Josephson array with an opposing second harmonic on the maple-leaf lattice: moment bootstrap

On the infinite maple-leaf lattice (the 3.3.3.3.6 tiling, whose bonds form disjoint hexagons, disjoint triangles and dimers), each site has a phase θ and an integer charge n = −i∂/∂θ. A site has 2 hexagon bonds, 2 triangle bonds and 1 dimer bond. With θ_ij = θ_i − θ_j,
H = ½ Σ n_i² − 0.2 Σ_hexagon cos θ_ij + 0.1 Σ_hexagon cos 2θ_ij − 0.6 Σ_triangle cos θ_ij + 0.3 Σ_triangle cos 2θ_ij − 0.6 Σ_dimer cos θ_ij + 0.3 Σ_dimer cos 2θ_ij.
Bound the ground-state energy per site, e.

Bounds and proved ranges are rounded outwards (lower ends down, upper ends up). Gaps come from the rounded bounds.

A first lower bound is an uncertainty relation. Let C + iS = 0.2 Σ_hexagon exp i(θ − θ_j) + 0.6 Σ_triangle exp i(θ − θ_j) + 0.6 exp i(θ − θ_dimer) around a site, so that C² + S² ≤ 4.84. For A = n − i(0.4)S, A†A ≥ 0 reads n² ≥ 0.4C − 0.16S². Bounding each cos 2θ_ij by ±1, a site's energy is at least ½n² − ½C − 0.55 ≥ 0.08C² − 0.3C − 0.9372, so e ≥ −1.21845.

Trial states give the upper bounds −0.3476 from a mean-field product with |⟨exp iθ⟩| = 0.75; −0.3594 from a product of clusters of 3 sites.

The bootstrap works with the moments of a large periodic lattice's ground state, which stays a ground state when averaged over the space group, complex conjugation, the global phase and (θ, n) → (−θ, −n). Let 1 be a neighbour of site 0 across a hexagon bond, 2 be a neighbour across a triangle bond and 3 be a neighbour across a dimer bond, with a prime for another such neighbour, and average over the choices. Products are Weyl-ordered. Then
e = ½⟨n²⟩ − 0.2⟨cos(θ₀ − θ₁)⟩ − 0.6⟨cos(θ₀ − θ₂)⟩ − 0.3⟨cos(θ₀ − θ₃)⟩ + 0.1⟨cos(2θ₀ − 2θ₁)⟩ + 0.3⟨cos(2θ₀ − 2θ₂)⟩ + 0.15⟨cos(2θ₀ − 2θ₃)⟩.
Minimizing this under constraints that the ground state obeys gives a lower bound. For any operators O, the matrix ⟨O†O′⟩ is positive (positivity), and ⟨[H, O]⟩ = 0 (stationarity). As no O can lower the energy, the matrix G(O, O′) = ½⟨O†[H, O′] + O′†[H, O]⟩ is positive too (stability). For example,
⟨[H, n₀ exp i(θ₀ − θ₁)]⟩ = −0.1 + 0.1⟨cos(θ₀ − θ₁)⟩ − 0.1⟨cos(θ₁ − θ₁′)⟩ − 0.6⟨cos(θ₁ − θ₂)⟩ − 0.3⟨cos(θ₁ − θ₃)⟩ − ⟨n₀n₁ cos(θ₀ − θ₁)⟩ + ⟨n₀² cos(θ₀ − θ₁)⟩ + 0.1⟨cos(2θ₀ − 2θ₁)⟩ − 0.1⟨cos(3θ₀ − 3θ₁)⟩ + 0.1⟨cos(θ₀ + θ₁ − 2θ₁′)⟩ + 0.6⟨cos(θ₀ + θ₁ − 2θ₂)⟩ + 0.3⟨cos(θ₀ + θ₁ − 2θ₃)⟩ + 0.1⟨cos(2θ₀ − θ₁ − θ₁′)⟩ + 0.6⟨cos(2θ₀ − θ₁ − θ₂)⟩ + 0.3⟨cos(2θ₀ − θ₁ − θ₃)⟩ − 0.1⟨cos(3θ₀ − θ₁ − 2θ₁′)⟩ − 0.6⟨cos(3θ₀ − θ₁ − 2θ₂)⟩ − 0.3⟨cos(3θ₀ − θ₁ − 2θ₃)⟩ = 0
⟨[H, n₀ exp i(θ₀ − θ₂)]⟩ = −0.3 + 0.3⟨cos(θ₀ − θ₂)⟩ − 0.2⟨cos(θ₁ − θ₂)⟩ − 0.3⟨cos(θ₂ − θ₂′)⟩ − 0.3⟨cos(θ₂ − θ₃)⟩ − ⟨n₀n₂ cos(θ₀ − θ₂)⟩ + ⟨n₀² cos(θ₀ − θ₂)⟩ + 0.3⟨cos(2θ₀ − 2θ₂)⟩ − 0.3⟨cos(3θ₀ − 3θ₂)⟩ + 0.2⟨cos(θ₀ − 2θ₁ + θ₂)⟩ + 0.3⟨cos(θ₀ + θ₂ − 2θ₂′)⟩ + 0.3⟨cos(θ₀ + θ₂ − 2θ₃)⟩ + 0.2⟨cos(2θ₀ − θ₁ − θ₂)⟩ + 0.3⟨cos(2θ₀ − θ₂ − θ₂′)⟩ + 0.3⟨cos(2θ₀ − θ₂ − θ₃)⟩ − 0.2⟨cos(3θ₀ − 2θ₁ − θ₂)⟩ − 0.3⟨cos(3θ₀ − θ₂ − 2θ₂′)⟩ − 0.3⟨cos(3θ₀ − θ₂ − 2θ₃)⟩ = 0
G(n, n) = 0.2⟨cos(θ₀ − θ₁)⟩ + 0.6⟨cos(θ₀ − θ₂)⟩ + 0.3⟨cos(θ₀ − θ₃)⟩ − 0.4⟨cos(2θ₀ − 2θ₁)⟩ − 1.2⟨cos(2θ₀ − 2θ₂)⟩ − 0.6⟨cos(2θ₀ − 2θ₃)⟩
G(exp(iθ), exp(iθ)) = 1/2
G(n exp(iθ), n exp(iθ)) = 1/8 + (3/2)⟨n²⟩ + 0.2⟨cos(θ₀ − θ₁)⟩ + 0.6⟨cos(θ₀ − θ₂)⟩ + 0.3⟨cos(θ₀ − θ₃)⟩ − 0.4⟨cos(2θ₀ − 2θ₁)⟩ − 1.2⟨cos(2θ₀ − 2θ₂)⟩ − 0.6⟨cos(2θ₀ − 2θ₃)⟩
G(exp(iθ), n exp(iθ)) = 1/4 + ⟨n²⟩

The first rung is positivity for the operators 1, n₀, and n_j and exp ±iθ_0j for the 5 neighbours j of site 0. Later rungs add stationarity and stability, which grow with the moments in use, and these groups of operators (not counting any that the first rung has):
phases (60 operators): exp iθ, exp 2iθ within three steps
far (41 operators): n and exp iθ_ij on bonds with an end within one step
two-step (38 operators): exp iθ_ik for two-step paths ijk that contain site 0
doubles (10 operators): exp 2iθ_ij on bonds at site 0
kicks (32 operators): exp iθ_i times 1, n_i, n_j or exp iθ_ij on the same bonds
currents (20 operators): n_i exp ±iθ_ij there
Each dual certificate is checked in interval arithmetic. Its residual is controlled by a priori bounds from ⟨n²⟩ ≤ 3.4, which holds because e is at most the energy of n = 0.

Each row keeps the earlier constraints. Where there was a choice, the first column shows the gap that each candidate would leave, and the best was taken. Gaps to −0.3594 are relative to the best trial state's gain over the state n = 0, which is 0.3594.
gap if added | added | moments | largest matrix | e ≥ | gap | seconds (other candidates excluded)
– | first rung | 30 | 17 | −0.7683 | 114% | 0.01
phases 108%, far 113%, two-step 111%, doubles 26%, kicks 21%, currents 25%, stationarity 114%, stability 114% | kicks | 137 | 32 | −0.4359 | 21% | 0.04
phases 19%, far 20%, two-step 20%, doubles 21%, currents 21%, stationarity 20%, stability 20% | phases | 377 | 56 | −0.4268 | 19% | 0.1
far 19%, two-step 19%, doubles 19%, currents 19%, stationarity 17%, stability 18% | stationarity | 377 | 56 | −0.4218 | 17% | 0.1
far 17%, two-step 17%, doubles 17%, currents 17%, stability 17% | stability | 3220 | 56 | −0.4206 | 17% | 12
far 17%, two-step 17%, doubles 15%, currents 16% | doubles | 3232 | 56 | −0.4139 | 15% | 10
far 15%, two-step 15%, currents 12% | currents | 3451 | 56 | −0.4038 | 12% | 18
far 11%, two-step 12% | far | 4513 | 88 | −0.4001 | 11% | 48
– | two-step | 5415 | 118 | −0.3992 | 11% | 60
The last rung has 418 stationarity equations. Its gap is 15% without doubles, 14% without currents, 13% without stability, 12% without far, 12% without stationarity and still 11% without any one of two-step, phases or kicks.

Some optimal moments of the first and last rungs follow. They are uncertified, and quantities at an optimum use their unrounded values. Extremizing a moment on the last rung, with the energy held below the best trial state's, proves a range for it. A dash marks a first-rung moment that isn't in e, or a range that wasn't calculated.
moment | first rung | last rung | proved range
⟨n²⟩ | 0.09 | 0.39 | 0.29 to 0.53
⟨cos(θ₀ − θ₁)⟩ | 0.38 | 0.55 | 0.34 to 0.63
⟨cos(θ₀ − θ₂)⟩ | 0.39 | 0.59 | 0.47 to 0.64
⟨cos(θ₀ − θ₃)⟩ | 0.394 | 0.583 | –
⟨n₀n₁⟩ | – | −0.037 | –
⟨cos(2θ₀ − 2θ₁)⟩ | −0.716 | 0.064 | –
At the last optimum, G(exp(iθ), n exp(iθ))² ≤ G(exp(iθ), exp(iθ)) G(n exp(iθ), n exp(iθ)) reads 0.638² ≤ 0.500 × 1.16. In all, −0.3992 ≤ e ≤ −0.3594. Fitted to the last rung's moments, the operator A ≈ n₀ − 0.22i Σ_hexagon sin θ_0j − 0.36i Σ_triangle sin θ_0j − 0.36i Σ_dimer sin θ_0j + 0.083i Σ_hexagon sin 2θ_0j + 0.17i Σ_triangle sin 2θ_0j + 0.16i Σ_dimer sin 2θ_0j has ⟨A†A⟩ = 0.0055 before rounding, against 0.39 for its first term alone, so its square is a nearly tight constraint.

With kicks, phases, stationarity, stability and doubles added, at other Josephson couplings:
factor | e ≥ | trial state's e | ⟨n²⟩
1/4 | −0.033 | −0.012 | 0.01 to 0.23
1/2 | −0.137 | −0.092 | 0.09 to 0.42
2 | −1.032 | −0.963 | 0.42 to 0.77
4 | −2.330 | −2.239 | 0.55 to 1.06